XY network of seven spins with a mode that stretches three bonds

With Pauli matrices X, Y, Z, and no cut-off on the quanta, whose energy is the unit,
H = h + a†a + gV(a + a†), g = 0.3,
h = X₁X₂ + Y₁Y₂ + X₂X₃ + Y₂Y₃ + X₂X₆ + Y₂Y₆ + X₃X₄ + Y₃Y₄ + X₃X₅ + Y₃Y₅ + X₄X₅ + Y₄Y₅ + X₅X₆ + Y₅Y₆ + X₆X₇ + Y₆Y₇,
V = X₁X₂ + Y₁Y₂ + X₃X₅ + Y₃Y₅ + X₆X₇ + Y₆Y₇.
Enclose the lowest energy E.

Bounds are rounded outwards (lower ones down, upper ones up). Gaps come from the printed numbers.

h has the lowest level −7.939. With |A|² = A†A, dropping |a + gV|² leaves h − 0.09V² ≥ −10.354, where
V² = 6 − 2(Z₁Z₂ + Z₃Z₅ + Z₆Z₇) + 2(X₁X₂X₃X₅ + X₁X₂Y₃Y₅ + Y₁Y₂X₃X₅ + Y₁Y₂Y₃Y₅ + X₁X₂X₆X₇ + X₁X₂Y₆Y₇ + Y₁Y₂X₆X₇ + Y₁Y₂Y₆Y₇ + X₃X₅X₆X₇ + X₃X₅Y₆Y₇ + Y₃Y₅X₆X₇ + Y₃Y₅Y₆Y₇).
The bound ignores the commutators
C = [h, V] = −2i(X₁Z₂Y₃ − Y₁Z₂X₃ + X₁Z₂Y₆ − Y₁Z₂X₆ − X₂Z₃Y₅ + Y₂Z₃X₅ − X₂Z₆Y₇ + Y₂Z₆X₇ + X₃Y₄Z₅ − Y₃X₄Z₅ − Z₃X₄Y₅ + Z₃Y₄X₅ + X₃Z₅Y₆ − Y₃Z₅X₆ − X₅Z₆Y₇ + Y₅Z₆X₇),
D = [V, C] = −8(X₂X₃ + Y₂Y₃ + X₂X₆ + Y₂Y₆ + X₅X₆ + Y₅Y₆) − 4(X₃X₄ + Y₃Y₄ + X₄X₅ + Y₄Y₅) + 8(X₁Z₂Z₃X₅ + Y₁Z₂Z₃Y₅ + X₁Z₂Z₆X₇ + Y₁Z₂Z₆Y₇ + X₃Z₅Z₆X₇ + Y₃Z₅Z₆Y₇),
C†C = 64 − 8(Z₁Z₃ + Z₁Z₆ − X₂X₄ − Y₂Y₄ − X₂X₅ − Y₂Y₅ + Z₂Z₅ + Z₂Z₇ + Z₃Z₄ − X₃X₅ − Y₃Y₅ − X₃X₆ − Y₃Y₆ + Z₃Z₆ + Z₄Z₅ − X₄X₆ − Y₄Y₆ + Z₅Z₇) + 8(X₁X₂X₃X₅ + X₁Y₂X₃Y₅ + X₁Z₂X₃Z₅ + Y₁X₂Y₃X₅ + Y₁Y₂Y₃Y₅ + Y₁Z₂Y₃Z₅ − X₁Z₂X₄Z₅ − Y₁Z₂Y₄Z₅ − X₁Z₂Z₅X₆ − Y₁Z₂Z₅Y₆ + X₁X₂X₆X₇ + X₁Y₂X₆Y₇ + Y₁X₂Y₆X₇ + Y₁Y₂Y₆Y₇ + X₂X₃X₄X₅ + X₂Y₃Y₄X₅ + Y₂X₃X₄Y₅ + Y₂Y₃Y₄Y₅ + X₂X₃X₅X₆ + X₂Y₃X₅Y₆ + Y₂X₃Y₅X₆ + Y₂Y₃Y₅Y₆ − X₂Z₃Z₆X₇ − Y₂Z₃Z₆Y₇ + X₃X₄X₅X₆ + X₃Y₄Y₅X₆ + Y₃X₄X₅Y₆ + Y₃Y₄Y₅Y₆ − Z₃X₄Z₆X₇ − Z₃Y₄Z₆Y₇ + X₃X₅X₆X₇ + X₃Y₅X₆Y₇ + Y₃X₅Y₆X₇ + Y₃Y₅Y₆Y₇ + Z₃X₅Z₆X₇ + Z₃Y₅Z₆Y₇) + 8(X₁Z₂X₃Y₄Z₅Y₆ − X₁Z₂Y₃X₄Z₅Y₆ − X₁Z₂Z₃X₄Y₅Y₆ + X₁Z₂Z₃Y₄X₅Y₆ − Y₁Z₂X₃Y₄Z₅X₆ + Y₁Z₂Y₃X₄Z₅X₆ + Y₁Z₂Z₃X₄Y₅X₆ − Y₁Z₂Z₃Y₄X₅X₆ − X₁Z₂Y₃X₅Z₆Y₇ + X₁Z₂Y₃Y₅Z₆X₇ + Y₁Z₂X₃X₅Z₆Y₇ − Y₁Z₂X₃Y₅Z₆X₇ − X₂X₃Y₄Z₅Z₆Y₇ + X₂Y₃X₄Z₅Z₆Y₇ + X₂Z₃X₄Y₅Z₆Y₇ − X₂Z₃Y₄X₅Z₆Y₇ + Y₂X₃Y₄Z₅Z₆X₇ − Y₂Y₃X₄Z₅Z₆X₇ − Y₂Z₃X₄Y₅Z₆X₇ + Y₂Z₃Y₄X₅Z₆X₇).

Eigenstates have ⟨[H, Va]⟩ = ⟨(C − V)a − gV²⟩ = 0. Adding cg times this and its adjoint turns the square into |a + g(1 − c)V − gcC|², and leaves h − g²[(1 + c²)V² − c(1 − c)D + c²C†C]. Its lowest level, a lower bound on E for any c, is at least −10.283 at c = 0.03, −10.251 at 0.05, −10.224 at 0.1, −10.273 at 0.15 and −10.398 at 0.2 (near the best of eleven values tried, 40 ms in all). For c = 0.1 the operator is
h − 0.0909V² + 0.0081D − 0.0009C†C.

The adiabatic bound works with the coordinate q = (a + a†)/2 instead. The zero-point energy of an oscillator of frequency κ gives a†a ≥ (1 − κ²)q² − (1 − κ)/2, and what is left can be minimized at each q. The lowest level of h + 0.6qV is concave in q, so it lies above its chords, and its slope is at most 3.6 in size. At q = −2.4, −2, …, 2.4 it is at least −6.588, −5.753, −5.307, −5.805, −6.4, −7.065, −7.94, −9.008, −10.177, −11.418, −12.707, −14.03, −15.378. With κ = 0.1 the worst piece is −7.415 − 3.3075q + 0.99q² − 0.45, at q ≈ 1.670, so E ≥ −10.628. A finer and wider grid gives −10.625 at κ = 0.1, and a coherent state at q = 1.6 gives E ≤ −10.146.

Ritz gives −8.882 with 1 quantum, −9.412 with 2, −9.931 with 4, −10.1623 with 8 and −10.1717224 with 16. From below, E ≥ x if every 128×128 pivot Fₙ = h + n − x − (n + 1)g²VFₙ₊₁⁻¹V is positive, where a completed square shows Fₙ ≥ n/2 for large n. With that and Ritz at 29 quanta, E is in [−10.1717227, −10.1717226] (0.4 s). Relative to the shift from h's level (≈ 2.23) the gaps are 8.2% (square), 2.3% (commutator) and 20% (adiabatic).

uncertified means | h | V² | D | C†C
lowest level at c = 0 | −7.64 | 30.17 | 31.19 | 94.81
at c = 0.1 | −7.54 | 31.18 | 28.62 | 95.49
Ritz state, with ⟨a†a⟩ ≈ 2.7 | −7.47 | 31.51 | 27.47 | 96.37

As g varies, with the lower bounds on the left:
g | square | commutator (c) | adiabatic (κ) | E | coherent state
0.075 | −8.068 | −8.053 (0.15) | −8.293 (0.7) | [−8.046, −8.045] | −8.040
0.15 | −8.473 | −8.421 (0.1) | −8.771 (0.35) | [−8.395, −8.394] | −8.377
0.225 | −9.213 | −9.114 (0.1) | −9.499 (0.2) | [−9.071, −9.070] | −9.044
0.3 | −10.354 | −10.224 (0.1) | −10.625 (0.1) | [−10.172, −10.171] | −10.146
0.45 | −13.978 | −13.854 (0.05) | −14.290 (0.05) | [−13.809, −13.808] | −13.796
0.6 | −19.400 | −19.309 (0.03) | −19.771 (0) | [−19.276, −19.275] | −19.266